Zero-point isotope shift between ⁶Li³²S⁻ and ⁷Li³²S⁻

The ¹Σ⁺ state of ⁶Li³²S⁻, not rotating, is modelled in cm⁻¹ on the whole line by

H = −6.5264 d²/dx² + V, V = 17060y² + 900y³ + 200y⁴ − 300y⁵, y = 1 − e⁻ˣ < 1.

Here x = 1.4(r − 2.084) for a bond length r in Å, and the reduced mass 5.0627 u gives the kinetic coefficient K = 6.5264. V was fitted to CCSD(T)/def2-TZVPPD energies from 1.74 to 2.64 Å (rms error 2 cm⁻¹ about its unrounded minimum) and made to keep a single well outside that range; the rounded numbers define H.

For ⁷Li³²S⁻ (reduced mass 5.7535 u) V is the same and K = 5.7428. With E(K) the lowest eigenvalue, bound Δ = E(6.5264) − E(5.7428), and the rms spread of r in ⁶Li³²S⁻. All claims are about this model, not about experiment.

Bounds, including derived ones and any figure marked "at least", are rounded outwards (lower ones down, upper ones up). Percentages of Δ come from the printed bounds, and ⟨V⟩ is the printed upper bound less the kinetic energy.

Sturm's theorem gives V ≥ 16645(y + 0.00057)² − 0.22, a Morse curve, so at each K used below

E(K) ≥ 1.00057√(16645K) − K/4 − 0.22.

This is 327.92 for ⁶Li³²S⁻ and 307.69 for ⁷Li³²S⁻. The state exp(−px − be⁻ˣ) has kinetic energy Kp/2. For ⁶Li³²S⁻, p = 50.64 and b = 51.1 give 165.24845 and ⟨V⟩ ≈ 166.93177, so E ≤ 332.18022, with energy variance 4.118. For ⁷Li³²S⁻, p = 54.04 and b = 54.5 give 155.17046 and ⟨V⟩ ≈ 156.51735, so E ≤ 311.68781, with energy variance 3.438. From V ≥ 16600y², the next levels are at least 972.7 and 913.3. Temple's inequality subtracts 4.118/640.52 and 3.438/601.61, leaving the lower bounds 332.17378 and 311.68209.

Subtracting gives 16.2 ≤ Δ ≤ 24.5 with the Morse bound. But H is linear in K, so E(K) is concave, and the slope Δ/0.7836 lies between those of chords reaching a distance h further out on either side, to fictitious masses. Errors in E are then multiplied by 0.7836/h, while curvature costs more as h grows. With h = 3, the Morse formula gives E(9.5264) ≥ 395.83 and E(2.7428) ≥ 212.88, so

(395.83 − 332.18022)/3 ≤ Δ/0.7836 ≤ (311.68781 − 212.88)/3, or 16.6 ≤ Δ ≤ 25.9.

The table repeats this with three grades of bound on E, each also calculated at the fictitious masses. The last multiplies the trial state by a sextic in y (4 ms per mass), which gives [332.1780916, 332.1780917] and [311.6859740, 311.6859741] for the two real ones.

Δ from | Morse | Temple | Temple, 7 functions
subtraction | [16.2, 24.5] | [20.485, 20.499] | [20.4921175, 20.4921177]
h = 3 | [16.6, 25.9] | [17.9, 25.1] | [17.9, 25.1]
h = 0.9 | [15, 26] | [19.1, 22.1] | [19.2, 22.1]
h = 0.2 | [2, 37] | [19.6, 21.4] | [19.7, 21.4]
h = 0.06 | [−37, 74] | [19.7, 21.4] | [19.8, 21.3]
h = 0.01 | [−315, 335] | [19.3, 21.7] | [19.8, 21.2]

With the Morse bound, subtraction (41% of Δ) beats the best chords (45%, at h = 3). With Temple's, subtraction (0.068% of Δ) beats the best chords (8.3%, at h = 0.06). With 7 functions, subtraction (9.8×10⁻⁷% of Δ) beats the best chords (6.8%, at h = 0.01). The table's best ends give 20.4921175 ≤ Δ ≤ 20.4921177 cm⁻¹. The harmonic rule √17060·(√6.5264 − √5.7428) = 20.6720 is too high by at least 0.17; less the Morse term 0.7836/4 it is 20.4761, too low by at least 0.016.

The slope dE/dK is ⟨−d²/dx²⟩. Chords to K = 6.5264 ± 0.007, with 11 functions, put it between 25.3272 and 25.341, so Heisenberg's inequality gives Var x ≥ 1/(4·25.341). In the other direction, the sum rule Σₙ(Eₙ − E₀)|x₀ₙ|² = 6.5264 gives Var x ≤ 6.5264/(E₁ − E₀). From V ≥ 16700(y + 0.002)² − 3, E₂ ≥ 1610, and Lehmann's method with 10 functions proves E₁ − E₀ ≥ 655.473. Dividing by the scale 1.4 Å⁻¹, the rms spread of r in ⁶Li³²S⁻ lies in [7.094, 7.128] pm. A grid solution has 7.111 pm, with 0.90% of the sum rule beyond n = 1 (both uncertified). The harmonic value 7.0637 pm is too low by at least 0.030 pm.

Gaps and ratios use the printed bounds unless stated. Intermediate decimals and uncertified values are each rounded from full precision.